Enclosing the natural occupation numbers of H₂SiF⁺

H₂SiF⁺ is planar (yz), with Si–F in that order along the twofold axis z. It has Si–H = 1.47 Å, Si–F = 1.57 Å and ∠HSiF = 116°. Ĥ is the Coulomb Hamiltonian of 10 electrons (14 more are frozen) in 9 orbitals: 6a₁² 2b₂² 2b₁² 7a₁² 3b₂² of Hartree–Fock (RHF) in cc-pVDZ, and the 4 virtual combinations closest to the STO-3G space. Its rounded integrals define a finite-basis problem, not the continuum one. Energies are in mEh, with totals counted from E(RHF) = −389.252 Eh. The Fock levels are 6a₁ −1045 (54% on F), 2b₂ −945 (85% on F), 2b₁ −928 (94% on F), 7a₁ −905 (35% on Si), 3b₂ −790 (58% on H), 3b₁ −156 (94% on Si), 8a₁ 11 (47% on Si), 9a₁ 163 (74% on Si) and 4b₂ 278 (57% on Si). Percentages are uncertified weights of orbitals on sets of like atoms and, below, of vectors in excitations i → a of the RHF determinant (only the largest are listed).

ψ is the lowest of 1408 ¹A₁ states (in C₂v), and n₁ ≥ … ≥ n₉ are the eigenvalues of its spin-summed one-electron density matrix. Given sharp floors L under its energy and β under the next level, bound them from the energies E and occupations of trial states φ: configuration interaction truncated by excitation rank. Bounds are rounded outwards. Widths are taken from the printed bounds; other table entries, intermediate steps and diagnostics use unrounded values.

As an exception, sums of occupations come from their rounded bounds. The margin (±) from Weyl's inequality is rounded up.

The second ¹A₁ level (82% 2b₁ → 3b₁), rounded down, is β = 360. A verified Cholesky factorization of Ĥ − β plus a rank-one term proves that only ψ lies below it (this step needs the whole matrix, and is not timed below). A converged Temple bound gives L ≈ −50.35849. By Eckart, the angle between φ and ψ has sin²θ ≤ (E − L)/(β − L). Half of any orbital's occupation is a probability, sin²α, and no measurement separates two states by more than their angle, so α moves by at most θ. By min–max this holds for each n_k.

CISD lies 2.7379 above L, so θ ≤ arcsin √(2.7379/410.358) ≈ 0.08178. Its n₆ = 0.0305 has α = 0.1238, so ψ's lies between 2 sin²(0.1238 − θ) and 2 sin²(0.1238 + θ), in [0.003, 0.084]. Its n₅ = 1.9732 has α = 1.4548, so ψ's lies between 2 sin²(1.4548 − θ) and 2 sin²(1.4548 + θ), in [1.922, 1.998]. Weyl's inequality with the trace distance gives only n₆ = 0.0305 ± 0.164, which does not even prove it positive. The last column divides by the uncertified true n₆ = 0.0343.
φ | dimension | ms to find φ | E − L | θ ≤ | true θ (uncertified) | n₅ of φ | of ψ | n₆ of φ | of ψ | width/n₆
RHF | 1 | <0.1 | 50.4 | 0.358 | 0.20 | 2 | [1.754, 2] | 0 | [0, 0.246] | 7.2
CISD | 73 | 1 | 2.74 | 0.0818 | 0.037 | 1.9732 | [1.922, 1.998] | 0.0305 | [0.003, 0.084] | 2.4
CISDT | 289 | 10 | 1.00 | 0.0495 | 0.020 | 1.9721 | [1.944, 1.991] | 0.0323 | [0.012, 0.062] | 1.5
CISDTQ | 737 | 72 | 0.0432 | 0.0103 | 0.0034 | 1.9704 | [1.9652, 1.9752] | 0.0342 | [0.029, 0.040] | 0.32
CISDTQ5 | 1144 | 280 | 0.00428 | 0.00323 | 0.0010 | 1.9703 | [1.9687, 1.9719] | 0.0343 | [0.0326, 0.0360] | 0.099
CISDTQ56 | 1357 | 740 | 0.000130 | 0.000564 | 0.00015 | 1.9703 | [1.97000, 1.97055] | 0.0343 | [0.03399, 0.03458] | 0.017

With CISDTQ56's θ ≤ 0.000564:
occupation | φ's natural orbital | in φ | α | in ψ
n₁ | 95% 2b₂ | 1.99706 | 1.53243 | [1.99697, 1.99715]
n₂ | 100% 2b₁ | 1.99018 | 1.50068 | [1.99002, 1.99034]
n₃ | 89% 6a₁ | 1.98750 | 1.49166 | [1.98732, 1.98768]
n₄ | 89% 7a₁ | 1.97694 | 1.46321 | [1.97669, 1.97718]
n₅ | 95% 3b₂ | 1.97028 | 1.44859 | [1.97000, 1.97055]
n₆ | 97% 8a₁ | 0.03429 | 0.13131 | [0.03399, 0.03458]
n₇ | 100% 4b₂ | 0.01695 | 0.09219 | [0.01674, 0.01716]
n₈ | 100% 3b₁ | 0.01411 | 0.08410 | [0.01392, 0.01431]
n₉ | 97% 9a₁ | 0.01270 | 0.07976 | [0.01251, 0.01288]

The weak occupations, from n₆ on, add up to [0.0771, 0.0790], while 10 less the others gives [0.0771, 0.0790]. Between 0.02 and 1.98, a common rule for choosing active orbitals, lie n₄ to n₆, and provably no others. Lowering L by 0.1 would widen n₆ to [0.026, 0.043], by 1 to [0.013, 0.065] and by 10 to [0, 0.160].

Varying Si–F, with new orbitals, CISDTQ56 gives:
Si–F | E − L | β − L | θ ≤ | n₅ of φ | of ψ | n₆ of φ | of ψ
1.40 Å | 7.50×10⁻⁵ | 502 | 0.000387 | 1.9713 (3b₂) | [1.97114, 1.97151] | 0.0318 (8a₁) | [0.03164, 0.03203]
1.57 Å | 0.000130 | 410 | 0.000564 | 1.9703 (3b₂) | [1.97000, 1.97055] | 0.0343 (8a₁) | [0.03399, 0.03458]
1.80 Å | 0.000220 | 308 | 0.000845 | 1.9678 (7a₁) | [1.96740, 1.96826] | 0.0441 (8a₁) | [0.04359, 0.04459]
2.10 Å | 0.000324 | 209 | 0.00125 | 1.9193 (7a₁) | [1.9182, 1.9203] | 0.0886 (8a₁) | [0.0875, 0.0897]
2.50 Å | 0.000253 | 135 | 0.00137 | 1.7614 (7a₁) | [1.7595, 1.7632] | 0.2425 (8a₁) | [0.2406, 0.2443]

So n₆ rises at each step from 1.40 Å to 2.50 Å.